A sum of squares for free fermions on a bow tie

The c are fermion operators, and n = c†c. There are N particles. Enclose the lowest eigenvalue E₀ of
  (a) H = −2n₃ − (c†₁c₂ + c†₁c₃ + c†₂c₃ + c†₃c₄ + c†₃c₅ + c†₄c₅ + h.c.); N = 2
  (b) H = −(3c†₁c₂ + 2c†₁c₃ − c†₂c₃ − c†₃c₄ + 2c†₃c₅ + 3c†₄c₅ + h.c.); N = 2

Bounds are rounded outwards (lower ones down, upper ones up). Unless stated otherwise, percentages come from the rounded numbers as printed.

(a) The aim is to write the energy as a constant plus squares A†A, whose means cannot be negative. H is unchanged by complex conjugation and the site permutations (1 4 2 5) and (1 2). Average the ground state over the group that these generate, and write ≃ between operators that then have equal means. Then H ≃ −2n₃ − 4c†₁c₂ − 8c†₁c₃. Take
  A₁ = c₁ − c₂
    A₁†A₁ = n₁ + n₂ − (c†₁c₂ + h.c.) ≃ 2n₁ − 2c†₁c₂
  A₂ = 4c†₁ + 4c†₂ + 5c†₃
    A₂†A₂ = 57 − 16n₁ − 16n₂ − 25n₃ − (16c†₁c₂ + 20c†₁c₃ + 20c†₂c₃ + h.c.) ≃ 57 − 32n₁ − 25n₃ − 32c†₁c₂ − 80c†₁c₃
  (Σn − 2) ≃ −2 + 4n₁ + n₃, whose mean is 0
Let W = 4A₁†A₁ + A₂†A₂ + 6(Σn − 2), and compare it with the energy term by term:
operator | coefficient in W | in 10H
c†₁c₂ | 4·(−2) − 32 = −40 | −40
c†₁c₃ | −80 | −80
n₃ | −25 + 6 = −19 | −20
n₁ | 4·2 − 32 + 6·4 = 0 | 0
1 | 57 + 6·(−2) = 45 | 0
So 10H ≃ W − 45 − n₃. As ⟨W⟩ ≥ 0 and products of n's have means in [0, 1] and the other terms in [−½, ½], E₀ ≥ (−45 − 1)/10 = −23/5 = −4.6.

For an upper bound, take the state (unnormalized; a ket lists its sites' occupations, and its own creation operators stand in the order of those sites):
  4|10100⟩ + 3|10010⟩ + 3|10001⟩ + 4|01100⟩ + 3|01010⟩ + 3|01001⟩ + 4|00110⟩ + 4|00101⟩ on sites 1, 2, 3, 4 and 5, with ⟨c†₁c₂⟩ = ⟨c†₄c₅⟩ = 17/50, ⟨c†₁c₃⟩ = ⟨c†₂c₃⟩ = ⟨c†₃c₄⟩ = ⟨c†₃c₅⟩ = 6/25, ⟨n₃⟩ = 16/25
This gives −4·(17/50) − 8·(6/25) = −82/25 from the hopping and −2·(16/25) = −32/25 from the site terms. So ⟨H⟩ = −4.56.

Hence −4.6 ≤ E₀ ≤ −4.56, a gap of 1.2% of the energy that the trial state gains by hopping (3.28). Numerically (uncertified) E₀ ≈ −4.5616, so the lower bound has 96% of the slack. Of the unrounded lower bound's slack in the ground state, in shares rounded to add up, the squares in turn hold 0%, 1%, and the leftover terms 99%.

(b) H is unchanged by complex conjugation and the site permutation (1 5)(2 4). Average the ground state over the group that these generate, and write ≃ between operators that then have equal means. Then H ≃ −12c†₁c₂ − 8c†₁c₃ + 4c†₂c₃. Take
  A₁ = 5c₁ − 6c₂ − c₅
    A₁†A₁ = 25n₁ + 36n₂ + n₅ − (30c†₁c₂ + 5c†₁c₅ − 6c†₂c₅ + h.c.) ≃ 26n₁ + 36n₂ − 60c†₁c₂ + 12c†₁c₄ − 10c†₁c₅
  A₂ = c₁ − 4c₃ − 3c₄ + 4c₅
    A₂†A₂ = n₁ + 16n₃ + 9n₄ + 16n₅ − (4c†₁c₃ + 3c†₁c₄ − 4c†₁c₅ − 12c†₃c₄ + 16c†₃c₅ + 12c†₄c₅ + h.c.) ≃ 17n₁ + 9n₂ + 16n₃ − 24c†₁c₂ − 40c†₁c₃ − 6c†₁c₄ + 8c†₁c₅ + 24c†₂c₃
  A₃ = 2c†₁ + 3c†₃ + 4c†₄ + 5c†₅
    A₃†A₃ = 54 − 4n₁ − 9n₃ − 16n₄ − 25n₅ − (6c†₁c₃ + 8c†₁c₄ + 10c†₁c₅ + 12c†₃c₄ + 15c†₃c₅ + 20c†₄c₅ + h.c.) ≃ 54 − 29n₁ − 16n₂ − 9n₃ − 40c†₁c₂ − 42c†₁c₃ − 16c†₁c₄ − 20c†₁c₅ − 24c†₂c₃
  (Σn − 2) ≃ −2 + 2n₁ + 2n₂ + n₃, whose mean is 0
Let W = 7A₁†A₁ + 11A₂†A₂ + A₃†A₃ − 170(Σn − 2):
operator | in W | in 60H
c†₁c₂ | 7·(−60) + 11·(−24) − 40 = −724 | −720
c†₁c₃ | 11·(−40) − 42 = −482 | −480
c†₂c₃ | 11·24 − 24 = 240 | 240
n₁ | 7·26 + 11·17 − 29 − 170·2 = 0 | 0
c†₁c₅ | 7·(−10) + 11·8 − 20 = −2 | 0
n₂ | 7·36 + 11·9 − 16 − 170·2 = −5 | 0
c†₁c₄ | 7·12 + 11·(−6) − 16 = 2 | 0
n₃ | 11·16 − 9 − 170 = −3 | 0
1 | 54 − 170·(−2) = 394 | 0
So 60H ≃ W − 394 + 5n₂ + 3n₃ + 4c†₁c₂ + 2c†₁c₃ − 2c†₁c₄ + 2c†₁c₅. Thus E₀ ≥ (−394 − 2 − 1 − 1 − 1)/60 = −6.65.

For an upper bound, take the state:
  |11000⟩ − 2|10100⟩ − 4|10010⟩ − 5|10001⟩ − 2|01100⟩ − 3|01010⟩ − 4|01001⟩ − 2|00110⟩ − 2|00101⟩ + |00011⟩ on sites 1, 2, 3, 4 and 5, with ⟨c†₁c₂⟩ = ⟨c†₄c₅⟩ = 3/7, ⟨c†₁c₃⟩ = ⟨c†₃c₅⟩ = 5/21, ⟨c†₂c₃⟩ = ⟨c†₃c₄⟩ = 1/7
This gives −12·(3/7) − 8·(5/21) + 4·(1/7) = −136/21 from the hopping. So ⟨H⟩ = −136/21 ≤ −6.4761.

Hence −6.65 ≤ E₀ ≤ −6.4761, a gap of 2.7% of the energy that the trial state gains by hopping (6.476). Numerically E₀ ≈ −6.4786, so the lower bound has 99% of the slack. The squares hold 1%, under 1%, 4%, and the leftover terms 95%.